Frenkel–Kontorova chain in the potential (1 − cos x) + 0.1(1 − cos 2x)

An infinite classical chain has atoms at real positions xᵢ, measured as phases of the substrate (radians in H), and H = Σ [W(xᵢ₊₁ − xᵢ) + V(xᵢ)], with W(d) = (d − a)²/2 and V(x) = (1 − cos x) + 0.1(1 − cos 2x). Bound the least energy per site, E₀, over all configurations and mean spacings, for a = 30°, 75°, 100°, 125°, 130° and 155°.

Bounds are rounded outwards (lower ones down, upper ones up). Gaps come from the printed bounds.

Give the link from x to y the energy W(y − x) + (V(x) + V(y))/2 + u(y) − u(x). For any bounded u the last two terms telescope, so the cheapest link bounds E₀ from below. The symmetry (x, y) → (−y, −x) allows an odd u, so take u = Σ bₘ sin mx, with m = 1 to n. A linear program chooses the bₘ, and interval arithmetic on a refined grid, with a bound on the curvature between its points, proves each minimum. By periodicity only |y − x − a| ≤ π matters.

For a = 30°, the trial state, from a search of periodic ones, has every x = 0°. It gives E₀ ≤ 0.13708, while states with mean steps of 51.4° and 60° lie 530% and 622% higher (such comparisons use unrounded energies, and omit rivals with periods over 7 sites, which can lie closer or slightly lower). With u = 0 a cheapest link runs from about −11° to 11°, and changes sin x by 0.38, which a chain cannot do on average. Percentages are relative to the upper bound.

n | bₘ | lower bound | gap
0 | – | 0.0353 | 74%
1 | 0.53 | 0.13706 | 0.015%

For a = 75°, the trial state has every x = 0°. It gives E₀ ≤ 0.85674, while states with mean steps of 51.4° and 60° lie 2.5% and 3.5% higher. With u = 0 a cheapest link runs from about −28° to 28°, and changes sin x by 0.94.

n | bₘ | lower bound | gap
0 | – | 0.216 | 75%
1 | 0.7 | 0.716 | 16%
2 | 0.73, 0.13 | 0.8175 | 4.6%
3 | 0.7415, 0.1207, 0.0660 | 0.85048 | 0.73%
5 | not listed | 0.85667 | 0.0082%

For a = 100°, the trial state takes x = 60.2°, 180°, 299.8°, 360° and repeats 360° further on, a mean step of 90°. It gives E₀ ≤ 0.97731, while states with mean steps of 102.9° and 72° lie 1.6% and 5.4% higher. With u = 0 a cheapest link runs from about −38° to 38°, and changes sin x by 1.2.

n | bₘ | lower bound | gap
0 | – | 0.375 | 62%
1 | 0.46 | 0.8870 | 9.2%
2 | 0.440, 0.053 | 0.9570 | 2.1%
3 | 0.426, 0.048, 0.020 | 0.97413 | 0.33%
5 | not listed | 0.97652 | 0.081%

For a = 125°, the trial state takes x = −43.1°, 43.1°, 180° and repeats 360° further on, a mean step of 120°. It gives E₀ ≤ 0.99962, while states with mean steps of 102.9° and 144° lie 6.6% and 8.2% higher. With u = 0 a cheapest link runs from about −49° to 49°, and changes sin x by 1.5.

n | bₘ | lower bound | gap
0 | – | 0.568 | 43%
1 | 0.286 | 0.9830 | 1.7%
2 | 0.269, 0.020 | 0.99905 | 0.057%

For a = 130°, the trial state takes x = 43.1°, 180°, 316.9° and repeats 360° further on, a mean step of 120°. It gives E₀ ≤ 1.01104, while states with mean steps of 144° and 102.9° lie 4.5% and 9.1% higher. With u = 0 a cheapest link runs from about −51° to 51°, and changes sin x by 1.6.

n | bₘ | lower bound | gap
0 | – | 0.610 | 40%
1 | 0.255 | 0.9948 | 1.6%
2 | 0.2407, 0.0145 | 1.00337 | 0.76%
3 | 0.2503, 0.0146, −0.0092 | 1.00556 | 0.54%
5 | not listed | 1.01094 | 0.0099%

For a = 155°, the trial state takes x = 0°, 153.6°, 323.6°, 448.6°, 631.4°, 756.4°, 926.4° and repeats 1080° further on, a mean step of 154.3°. It gives E₀ ≤ 1.03050, while states with mean steps of 144° and 180° lie 1.4% and 6.3% higher. With u = 0 a cheapest link runs from about −62° to 62°, and changes sin x by 1.8.

n | bₘ | lower bound | gap
0 | – | 0.832 | 19%
1 | 0.1 | 1.0085 | 2.1%
2 | 0.1125, −0.0108 | 1.0124 | 1.8%
3 | 0.1257, −0.0185, −0.0108 | 1.02184 | 0.84%
5 | not listed | 1.03015 | 0.034%

The lower bounds took 5 s.